Frustrating spins 1/2 on a triangle of triangles

All 9 sites have spin s = 1/2. H = Σ J Sᵢ·Sⱼ over 12 bonds:
J = 1 on 1–2, 1–3, 1–9, 4–6, 5–6, 6–7, 7–8, 8–9
J = x on 2–3, 3–4, 4–5, 7–9
As x rises from 0, bound the first point x* at which the ground state's total spin changes.

Bounds are rounded outwards (lower ones down, upper ones up), and the intercepts and slopes of the states' lines are rounded up. Percentages come from the printed bounds.

Write H = A + xB. For x ≤ 0, Lieb–Mattis applies to the sublattices {1,6,8} and {2,3,4,5,7,9}, of spins 3×1/2 = 3/2 and 6×1/2 = 3, so S = 3/2. Let E be the lowest energy with S = 3/2, and F that of the other 4 sectors. Certified diagonalization (<0.1 s) gives, at x = 0:
S | multiplets | energy ≥ | slope ⟨B⟩ ≤
1/2 | 42 | −3.251 | 0.376
3/2 | 48 | −3.359 | 0.883
5/2 | 27 | −2.194 | 0.827
7/2 | 8 | −0.152 | 1.001
9/2 | 1 | 1.999 | 1.001

Split B into solvable pieces, with S(…) summing spins:
  0.5 S₃·S(2,4) ≥ −0.5×(1/2)×(1 + 1) = −0.5; likewise S₄·S(3,5)
  0.5 S₂·S₃ ≥ −0.5×(1/2)×(1/2 + 1) = −0.375; likewise S₄·S₅
  S₇·S₉ ≥ −(1/2)×(1/2 + 1) = −0.75
Pairs in several pieces get their full J: 2×0.5 = 1 on 2–3, 3–4 (and pairs equivalent by symmetry). So B ≥ −2×0.5 − 2×0.375 − 0.75 = −2.5. By Weyl, F ≥ −3.251 − 2.5x while E's state at x = 0 gives E ≤ −3.358 + 0.883x, so x* ≥ 0.107/3.383 ≥ 0.0316.

E and F are concave, so they lie above their chords and below their states' lines ⟨A⟩ + x⟨B⟩. The spin holds while one of E's lines is under F's chords, and has changed once one of F's lines is under E's chords. A coarse scan first finds the spin changed at x = 0.5, so start there.
x = 0.5: E ≥ −2.938 with line −3.324 + 0.774x, and F ≥ −3.235 (S = 1/2) with line −3.019 − 0.429x.
  −3.358 + 0.883x minus F's chord is −0.107 at 0 and 0.3185 at 0.5, so x* ≥ 0.5×0.107/0.4255 ≥ 0.12.
  S = 1/2's line from x = 0, −3.25 + 0.376x, minus E's chord is 0.109 at 0 and −0.124 at 0.5, so x* ≤ 0.5×0.109/0.233 ≤ 0.24.
x = 0.2: E ≥ −3.185 with line −3.355 + 0.857x, and F ≥ −3.195 (S = 1/2) with line −3.226 + 0.162x.
  −3.355 + 0.857x minus F's chord is −0.104 at 0 and 0.0114 at 0.2, so x* ≥ 0.2×0.104/0.1154 ≥ 0.1802.
  −3.226 + 0.162x minus E's chord is 0.133 at 0 and −0.0086 at 0.2, so x* ≤ 0.2×0.133/0.1416 ≤ 0.1879.
x = 0.185: E ≥ −3.1973 with line −3.3561 + 0.8588x, and F ≥ −3.1969 (S = 1/2) with line −3.2308 + 0.1843x.
  [0, 0.185] is safe: at worst, at 0.185, −3.1972 < −3.1969.
  −3.3561 + 0.8588x minus F's chord is −0.000322 at 0.185 and 0.01066 at 0.2, so x* ≥ 0.185 + 0.015×0.000322/0.010982 ≥ 0.1854.
  −3.2308 + 0.1843x minus E's chord is 0.0005955 at 0.185 and −0.00894 at 0.2, so x* ≤ 0.185 + 0.015×0.0005955/0.0095355 ≤ 0.1860.

So 0.1854 ≤ x* ≤ 0.1860. The width is 0.32% of the lower end, and Weyl's bound reached 17% of that end. To first order in x, S = 1/2 would cross at (−3.251 + 3.359)/(0.883 − 0.376) ≈ 0.213. Classical spins start to cant near 0.140. Further diagonalization finds a ground state with S = 1/2 at x = 0.187, 0.5, 1, 1.5, 2, 3, 5 and 10.